Freezing one spin at a time: a lower bound for calicene in the Hubbard model

The molecule is C₈H₆, with the SMILES C1=CC(=C2C=C2)C=C1. Its eight carbons, numbered in that order, have one π orbital each, and the nine bonds are 1–2–3–4–5–6, 7–8, 1–8, 3–7 and 4–6. The Hamiltonian is H = −t Σ hᵢⱼ + U Σ nᵢ↑nᵢ↓, where hᵢⱼ = Σσ (c†ᵢσ cⱼσ + h.c.) hops along a bond. Here t = 1 and U = 6, so energies are in units of t.

We bound E₀, the lowest energy of this finite lattice model with eight π electrons, from below using only 8×8 matrices.

Bounds are rounded outwards (lower ones down, upper ones up), unless marked “about”. Gaps and percentages come from the printed numbers.

The Hückel levels are −2.359, −1.816, −0.677, −0.618, 0.871, 1, 1.618 and 1.980, so eight free electrons close a shell below a gap of 1.489. Minimizing the one-body part and the interaction separately gives about −10.94. From above, the best determinant found, which breaks spin symmetry with |n↑ − n↓| up to 0.94, gives −2.329 and a Lanczos vector of spin 0 over 4900 determinants gives E₀ ≤ −3.375, a correlation energy of 1.046.

Every multiplet has a state with four electrons of each spin. Write H = H↑ + H↓, where H↑ has the up spins' one-body terms and half of the interaction. The down electrons don't move in H↑ (a Falicov–Kimball model), so its minimum is found by freezing them on four atoms, raising those by 3, and filling the lowest four levels. H↓ has the same minimum. There are 70 patterns, in 30 symmetry classes, and all were bounded in interval arithmetic in <0.01 s. These are the lowest eight and the highest two. A bond is cut if just one of its ends holds a frozen electron.

frozen on | equivalent patterns | bonds cut | moving electrons there | energy ≥
{1, 4, 5, 7} | 4 | 7 | 0.54 | −2.1167
{2, 4, 5, 7} | 2 | 7 | 0.53 | −2.0912
{1, 3, 5, 6} | 2 | 7 | 0.52 | −2.0542
{1, 5, 6, 7} | 2 | 6 | 0.57 | −1.9793
{2, 5, 6, 7} | 1 | 6 | 0.56 | −1.9721
{1, 3, 4, 5} | 4 | 6 | 0.56 | −1.9550
{1, 3, 5, 7} | 4 | 7 | 0.45 | −1.8551
{1, 3, 5, 8} | 2 | 7 | 0.42 | −1.8092
{1, 2, 3, 8} | 2 | 3 | 0.30 | −0.9554
{1, 2, 7, 8} | 1 | 2 | 0.43 | −0.7700

With {1, 4, 5, 7} frozen, the filled levels are −1.492, −0.727, −0.390 and 0.493, and the next is 2.797. No pattern cuts more than its seven bonds. Before rounding, the filled levels add up to the table's first energy, so E₀ ≥ 2×(−2.1167) = −4.2334. That closes 89% of the distance from −10.94 to the upper bound and leaves 82% of the correlation energy.

Nothing yet makes the frozen and the moving electrons share one density, as the two spins do at Sᶻ = 0 in any multiplet. Adding Σ wᵢ(nᵢ↑ − nᵢ↓) to H↑ and subtracting it from H↓ leaves H unchanged, and keeps the halves mirror images. A moving electron now pays wᵢ and a frozen one −wᵢ. The table gives mean densities per spin and atom for the pattern above, each rounded on its own, and tuned values of w, with w₁ = 0.

equivalent atoms | frozen | moving | trial state | w
1, 8 | 1/2 | 0.51 | 0.50 | 0
2, 7 | 1/2 | 0.52 | 0.50 | 0
3 | 0 | 0.86 | 0.50 | 0.09
4 | 1 | 0.15 | 0.51 | −0.05
5, 6 | 1/2 | 0.46 | 0.49 | −0.18

lowest patterns now | bonds cut | filled levels' sum ≥ | Σw over the pattern | energy ≥
{1, 4, 5, 7} | 7 | −2.2116 | −0.23 | −1.9816
{1, 3, 5, 7} | 7 | −2.0682 | −0.09 | −1.9782
{1, 2, 4, 7} | 7 | −2.0233 | −0.05 | −1.9733
{1, 3, 4, 8} | 6 | −1.9293 | 0.04 | −1.9693
{1, 3, 4, 7} | 6 | −1.9280 | 0.04 | −1.9680
{1, 3, 4, 5} | 6 | −2.1058 | −0.14 | −1.9658

So E₀ ≥ 2×(−1.9816) = −3.9632, and the gap shrinks by 31%, to 56% of the correlation energy. For other U and electron numbers N the same steps give:

U | N | a lowest pattern at w = 0 | bonds cut | E₀ ≥ | with tuned w | E₀ ≤ (determinant)
−4 | 8 | {1, 3, 5, 7} | 7 | −21.592 | −21.491 | −19.782
0.5 | 8 | {2, 4, 5, 6} | 3 | −10.123 | −9.931 | −9.894
2 | 8 | {2, 4, 5, 6} | 3 | −7.851 | −7.330 | −6.776
4 | 8 | {1, 4, 5, 7} | 7 | −5.592 | −5.206 | −3.480
8 | 8 | {1, 4, 5, 7} | 7 | −3.350 | −3.169 | −1.748
16 | 8 | {1, 4, 5, 7} | 7 | −1.760 | −1.709 | −0.874
6 | 6 | {1, 2, 5} | 4 | −7.030 | −6.828 | −4.876
6 | 10 | {2, 3, 4, 5, 6} | 2 | 5.053 | 5.355 | 7.126